Band minimum with Raman-type spin–orbit coupling, in a square lattice with plane group p4gm

A spin-½ particle in the infinite plane has H = p² + 0.8 p₁σy + 0.3 σz + V, where p₁ and p₂ are the components of −i∇ along ∇x and across it (on the side of ∇y), and

V = 2 C₁ + 0.6 C₂ − C₃
C₁ = cos x cos y
C₂ = sin 2x sin y − sin x sin 2y
C₃ = cos 2x cos 2y

Lengths are in units of a/2π and energies of (2πħ/a)²/2m, for a square of side a. Reciprocal vectors G = (h, j) have integer entries, and |G|² = h² + j². Bound its least energy E₁ over all Bloch vectors.

Bounds are rounded outwards (lower ones down, upper ones up), and squared distances are rounded up. Percentages come from the printed numbers.

Term by term V ≥ −(2×1 + 0.6×2 + 1×1) = −4.2, and subdividing the cell proves V ≥ v = −3.01. First bound E₀, the least energy of p² + V, whose eigenfunction is positive and so fully symmetric.

function | t = p² | mean square
f₁ = 1 | 0 | 1
f₂ = cos x cos y | 2 | 1/4
f₃ = cos 2x + cos 2y | 4 | 1
f₄ = sin 2x sin y − sin x sin 2y | 5 | 1/2
f₅ = cos 2x cos 2y | 8 | 1/4
f₆ = cos 3x cos y + cos x cos 3y | 10 | 1/2
f₇ = sin 3x sin 2y − sin 2x sin 3y | 13 | 1/2
f₈ = cos 3x cos 3y | 18 | 1/4

C₁f₁ = f₂
C₂f₁ = f₄
C₃f₁ = f₅
Vf₁ = 2 f₂ + 0.6 f₄ − f₅
C₁f₂ = (1/4) f₁ + (1/4) f₃ + (1/4) f₅
C₂f₂ = −(1/4) f₄ + (1/4) f₇
C₃f₂ = (1/4) f₂ + (1/4) f₆ + (1/4) f₈
Vf₂ = 0.5 f₁ − 0.25 f₂ + 0.5 f₃ − 0.15 f₄ + 0.5 f₅ − 0.25 f₆ + 0.15 f₇ − 0.25 f₈

Orthogonal to f₁ and f₂, p² + V ≥ t + v ≥ 4 − 3.01 = 0.99. So E = −0.743 is a lower bound if the Schur complement of p² + V − E on f₁ and f₂ is nonnegative. Each other function lowers that by at most the product of its couplings over t + v − E, which leaves [[a, b], [b, c]], with
a = 0.743 − 0.18/2.733 − 0.25/5.733 ≥ 0.6335
c = 0.62325 − 0.25/1.733 − 0.01125/2.733 − 0.0625/5.733 − 0.03125/7.733 − 0.01125/10.733 − 0.015625/15.733 ≥ 0.4578
|b| = |0.5 + 0.045/2.733 + 0.125/5.733| ≤ 0.5383
As a > 0 and ac ≥ b², E₀ ≥ −0.743. From above, f₁ + u f₂ has energy (u + 0.4375 u²)/(1 + 0.25 u²), and u = −0.91 gives E₀ ≤ −0.453. More functions give −0.6020 ≤ E₀ ≤ −0.6019.

Without V the least energy is min [p² − √(0.64 p² + 0.09)] = −0.300625, so E₁ ≥ −3.311. Multiplying the minimizing spinor plane wave by that eigenfunction gives E₁ ≤ E₀ − 0.300625 ≤ −0.902. Completing squares, H = (p₁ + 0.4σy)² + p₂² − 0.16 + 0.3σz + V. A gauge field, even a matrix one, can't bring the kinetic energy below that of the spinor's modulus, so this diamagnetic inequality gives E₁ ≥ E₀ − 0.16 − 0.3 ≥ −1.062. Or give a share s of p² to the spin terms and the rest to V, and add the two parts' least energies. These rows include the best of s = 0.1, 0.2, …, 0.9:

s | spin part ≥ | lattice part ≥ | E₁ ≥
0.2 | −0.829 | −0.735 | −1.564
0.4 | −0.457 | −0.924 | −1.381
0.6 | −0.352 | −1.205 | −1.557

V's symmetries that keep the two axes, with the spin turned to match and time reversed for each reflection, leave 1/4 of the zone, a quadrilateral with corners Γ = (0, 0), X = (1/2, 0), X′ = (0, 1/2) and M = (1/2, 1/2). Keep 218 spinor waves, and use H ≥ p² − 0.8 |p| − 3.31 on the rest, with |p| ≥ |G| − max |k|, in a Schur complement at energy 0.5, to get a lower matrix. Cut the domain into cells, and let μ be the lower matrix's least eigenvalue at k, which is at most the lowest band there. For any point c, μ − |k − c|² is concave in k, so its least value at the corners bounds the whole cell. With rounded entries, eight triangles give E₁ ≥ −0.974:

corners | μ there | c | squared distance to c | least difference
Γ, (0, 1/4), (1/8, 1/8) | −0.961, −0.936, −0.952 | (0.01, 0.08) | 0.007, 0.029, 0.016 | −0.968
Γ, (1/4, 0), (1/8, 1/8) | −0.961, −0.952, −0.952 | (0.11, 0) | 0.013, 0.020, 0.016 | −0.974
(0, 1/4), X′, (1/4, 1/4) | −0.936, −0.878, −0.929 | (0.11, 0.26) | 0.013, 0.070, 0.020 | −0.949
(1/8, 1/8), (0, 1/4), (1/4, 1/4) | −0.952, −0.936, −0.929 | (0.11, 0.17) | 0.003, 0.019, 0.026 | −0.955
(1/8, 1/8), (1/4, 0), (1/4, 1/4) | −0.952, −0.952, −0.929 | (0.2, 0.08) | 0.008, 0.009, 0.032 | −0.961
(1/4, 0), X, (1/4, 1/4) | −0.952, −0.916, −0.929 | (0.3, 0.08) | 0.009, 0.047, 0.032 | −0.963
(1/4, 1/4), X′, M | −0.929, −0.878, −0.882 | (0.25, 0.4) | 0.023, 0.073, 0.073 | −0.955
(1/4, 1/4), X, M | −0.929, −0.916, −0.882 | (0.44, 0.22) | 0.037, 0.052, 0.082 | −0.968

Ritz's value at Γ gives E₁ ≤ −0.960157. The slack is the distance to the best upper bound, as a share of E₀ − E₁ ≈ 0.358. Now bisect the worst cell repeatedly, each half keeping its parent's bound if that is better. Here the corner values and distances aren't rounded.

method | E₁ ≥ | slack | time
diamagnetic | −1.062 | 28% | –
sharing, s = 0.4 | −1.381 | 118% | –
two triangles | −1.050 | 25% | 0.1 s
eight triangles | −0.972 | 3.3% | 0.6 s
30 triangles | −0.960184 | 0.0075% | 2.6 s

So −0.960184 ≤ E₁ ≤ −0.960157. The spin terms gain between 1.19 and 1.20 times what they do without V. At other couplings:

spin–orbit terms times | E₀ − E₁ | without V | a near-best k
0.5 | [0.313, 0.314] | 0.300 | (0, 0)
1 | [0.358, 0.359] | 0.301 | (0, 0)
1.5 | [0.475, 0.476] | 0.423 | (0.48, 0)